A lower bound on the ²D° energy of Os⁶⁹⁺ from three moments of the distance between electrons

In Os⁶⁹⁺, N = 7 electrons move around a fixed nucleus of charge Z = 76. In atomic units their nonrelativistic Hamiltonian is H = Σ h_i + Σ 1/r_ij, with h = −½∇² − Z/r and the second sum over the 21 pairs. We bound E, the lowest energy with total spin S = 1/2, orbital angular momentum L = 2 and odd parity, in the continuum and not just in a basis set. H conserves those and the z components of S and L, so we fix them all. States and levels of H always mean those of this sector. Working is shown rounded, but the final bounds have been verified in interval arithmetic from the exact integrals. Bounds on E are rounded outwards, and the windows between them come from the printed numbers. Some other working uses unrounded values, so its last digits may not match, and a number printed as zero may only be small.

Shells and pairs
The levels of h are −Z²/2n², which is −2888 for the K shell (1s) and −722 for the L shell (2s and 2p). Call everything orthogonal to them external, or X. There h ≥ −Z²/18 = −320.9. The lowest occupation of the shells is K²L⁵, with a one-electron energy of −(13/8)Z² = −9386. Its only ²D° term comes from the configuration 1s² 2s² 2p³.

The mean of any function of r₁₂ in a pair state is a combination of the direct and exchange radial integrals F^k and G^k of its k-th Legendre component. For Z = 1 these are:
integral | r₁₂ | 1/r₁₂ | 1/r₁₂²
F⁰(1s,1s) | 35/16 | 5/8 | 2/3
F⁰(1s,2s) | 1007/162 | 17/81 | 0.09007
G⁰(1s,2s) | −896/19683 | 16/729 | 512/10935
F⁰(1s,2p) | 2549/486 | 59/243 | 0.08833
G¹(1s,2p) | −896/2187 | 112/2187 | 256/3645
F⁰(2s,2s) | 2167/256 | 77/512 | 4/105
F⁰(2s,2p) | 2001/256 | 83/512 | 17/420
G¹(2s,2p) | −837/256 | 45/512 | 3/56
F⁰(2p,2p) | 1815/256 | 93/512 | 11/210
F²(2p,2p) | −165/256 | 45/512 | 2/21

They scale as 1/Z, Z and Z². Here are the pair states at Z = 76, with the mean number of pairs that the ²D° term has in each.
pair | number | integrals | ⟨r₁₂⟩ | ⟨1/r₁₂⟩ | ⟨1/r₁₂²⟩
1s² ¹S | 1 | F⁰ | 0.02878 | 47.50 | 3851
1s2s ¹S | 1 | F⁰ + G⁰ | 0.08119 | 17.62 | 790.7
1s2s ³S | 3 | F⁰ − G⁰ | 0.08239 | 14.28 | 249.8
1s2p ¹P° | 3/2 | F⁰ + (1/3)G¹ | 0.06721 | 19.75 | 645.4
1s2p ³P° | 9/2 | F⁰ − (1/3)G¹ | 0.07081 | 17.16 | 375.0
2s² ¹S | 1 | F⁰ | 0.1114 | 11.43 | 220.0
2s2p ¹P° | 3/2 | F⁰ + (1/3)G¹ | 0.08851 | 14.55 | 336.9
2s2p ³P° | 9/2 | F⁰ − (1/3)G¹ | 0.1172 | 10.09 | 130.6
2p² ¹S | 0 | F⁰ + (2/5)F² | 0.08990 | 16.48 | 522.6
2p² ³P | 3/2 | F⁰ − (1/5)F² | 0.09498 | 12.47 | 192.5
2p² ¹D | 3/2 | F⁰ + (1/25)F² | 0.09295 | 14.07 | 324.6
The pairs 2s² ¹S and 2p² ¹S have the same symmetry. The element between them, −G¹(2s,2p)/√3, is 0.02484 for r₁₂ and −3.857 for 1/r₁₂.

The upper bound
Summed over the pairs, the repulsion is 47.50 + 17.62 + 3·14.28 + (3/2)·19.75 + (9/2)·17.16 + 11.43 + (3/2)·14.55 + (9/2)·10.09 + (3/2)·12.47 + (3/2)·14.07 = 333.3, so the hydrogenic state has the energy −9052.7. With Z − q in place of Z in its orbitals, it has −(13/8)(Z² − q²) + 4.385(Z − q). That is least at q = 1.35, and gives E ≤ −9055.6. Hydrogenic orbitals with the separate charges 75.6 for 1s, 74.2 for 2s and 73.1 for 2p, made orthogonal in order of n, give E ≤ −9057.4.

A first lower bound
Bazley's inequality says that 1/r₁₂ ≥ Π(Π r₁₂ Π)⁻¹Π for any projector Π on pair states. For each pair we may choose Π according to where the other electrons are, since that commutes with everything that acts on the pair. Take Π to project on the KK, KL or LL pair states, whichever makes the number of K electrons 2. The resulting Hamiltonian conserves the occupation of the shells. With two K electrons, each pair within the K and L shells keeps a repulsion of 1/⟨r₁₂⟩. The exception is 2s² ¹S with 2p² ¹S, whose 2 × 2 matrix has to be inverted. That gives them 9.568 and 11.85, with −2.644 between them. All other pairs keep nothing.

In K²L⁵ the repulsion kept is 34.74 + 12.32 + 3·12.14 + (3/2)·14.88 + (9/2)·14.12 + 9.568 + (3/2)·11.30 + (9/2)·8.533 + (3/2)·10.53 + (3/2)·10.76 = 266.2, which gives an energy of −9119.8. In K²L⁴X, the K and L electrons must have spin 0 or 1. Of such terms, 1s² 2s² 2p² with 1s² 2p⁴ ³P keeps the least repulsion, 34.74 + 12.32 + 3·12.14 + 14.88 + 3·14.12 + 9.568 + 11.30 + 3·8.533 + 10.53 = 197.7 in 1s² 2s² 2p², likewise 213.2 in 1s² 2p⁴, and −1.5 between them. The lower eigenvalue of that matrix is 197.6. In the same way, each other occupation that occurs in the sector has a floor under its energy.
occupation | one-electron energy ≥ | lowest term | repulsion kept | floor
K²L⁴X | −8984.9 | 1s² 2s² 2p² with 1s² 2p⁴ ³P | 197.6 | −8787.3
K²L³X² | −8583.8 | 1s² 2s² 2p with 1s² 2p³ ²P° | 139.8 | −8444.0
KL⁵X | −6818.9 | – | 0 | −6818.9
KL⁴X² | −6417.8 | – | 0 | −6417.8
L⁶X | −4652.9 | – | 0 | −4652.9
L⁵X² | −4251.8 | – | 0 | −4251.8
Of the remaining occupations that symmetry doesn't rule out, K²L²X³ has the lowest floor, −8090.2.
Every floor is higher, so E ≥ −9119.9.

Spending the spare energy
The other occupations have energy to spare, and we can trade it for more repulsion in the lowest one. Write V = 1/r₁₂, W = Π(Π r₁₂ Π)⁻¹Π and Q = 1 − Π. Bazley's inequality loses Δ = ΠVΠ − W. For any operator Y, expanding (1 − r₁₂Y)†V(1 − r₁₂Y) ≥ 0 gives V ≥ Y + Y† − Y†r₁₂Y. With Y = (1 − τ)W + τVΠ, that is V ≥ ΠVΠ − (1 − τ)²Δ + τ(QVΠ + ΠVQ). The last term takes the pair out of Π, and we remove it by completing a square with any κ > 0:
V ≥ ΠVΠ − (1 − τ)²Δ − τ²σ²/κ − κQ, where σ² = ΠV²Π − (ΠVΠ)².
The best τ is Δκ/(Δκ + σ²), which recovers τΔ. In return, a pair that is outside Π now attracts with strength κ. We use this only where the other electrons' shells are those of K²L⁵ less a pair in Π, with its own κ and τ for KK, KL and LL pairs, and keep Bazley's inequality elsewhere.

For example, 1s2p ³P° has Δ = 17.16 − 1/0.07081 = 3.03 and σ² = 375.0 − 17.16² = 80.7. For small κ a class of pairs recovers about κΔ²/σ². Summed over the pairs:
pairs | Δ | σ² | Δ²/σ²
KK | 12.8 | 1594 | 0.10
KL | 32.7 | 1364 | 0.78
LL | 21.6 | 637 | 0.73

Each other occupation pays for every pair whose removal leaves the same shells as removing a pair from K²L⁵. Its spare energy, the height of its floor above −9119.8, has to cover both that payment and the gain in the bound.
occupation | spare energy | payment
K²L⁴X | 332.5 | 2κ_KL + 4κ_LL
K²L³X² | 675.8 | κ_LL
KL⁵X | 2301 | κ_KK + 5κ_KL
KL⁴X² | 2702 | κ_KL
L⁶X | 4467 | 6κ_KK
L⁵X² | 4868 | κ_KK

The occupation with the least to spare for each payment is K²L⁴X. A unit of its spare energy buys at first 0.78/2 = 0.39 from KL pairs or 0.73/4 = 0.18 from LL pairs. It pays nothing for KK pairs, so only the other occupations limit κ_KK. We optimize the prices in several forms, to two digits, and note which occupation has the least left over.
form | κ_KK | κ_KL | κ_LL | least left over | gain
all equal | 49 | 49 | 49 | K²L⁴X | 34.8
only KK pairs | 740 | 0 | 0 | L⁶X | 10.9
only KK and KL pairs | 730 | 140 | 0 | K²L⁴X | 36.1
only KK and LL pairs | 740 | 0 | 76 | L⁶X | 26.5
all free | 730 | 82 | 31 | K²L⁴X | 43.7

The proof
KK pairs: σ²/κ is 1594/730 = 2.18, so take τ = 0.85 ≈ 12.8/(12.8 + 2.18). The loss is 0.15²·12.8 + 0.85²·2.18 = 1.87.
KL pairs: σ²/κ is 1364/82 = 16.6, so take τ = 0.66 ≈ 32.7/(32.7 + 16.6). The loss is 0.34²·32.7 + 0.66²·16.6 = 11.0.
LL pairs: σ²/κ is 637/31 = 20.6, so take τ = 0.51 ≈ 21.6/(21.6 + 20.6). The loss is 0.49²·21.6 + 0.51²·20.6 = 10.5.
So K²L⁵ keeps a repulsion of 333.3 − 23.5 = 309.8, for an energy of −9076.2. After paying, the lowest other floors are −8787.3 − 2·82 − 4·31 = −9075.3 for K²L⁴X, −4652.9 − 6·730 = −9032.9 for L⁶X and −8444.0 − 31 = −8475.0 for K²L³X².

Result
−9076.2 ≤ E ≤ −9057.4. The window of 18.8 is 5.6% of the hydrogenic state's repulsion, where Bazley's inequality alone left 62.5.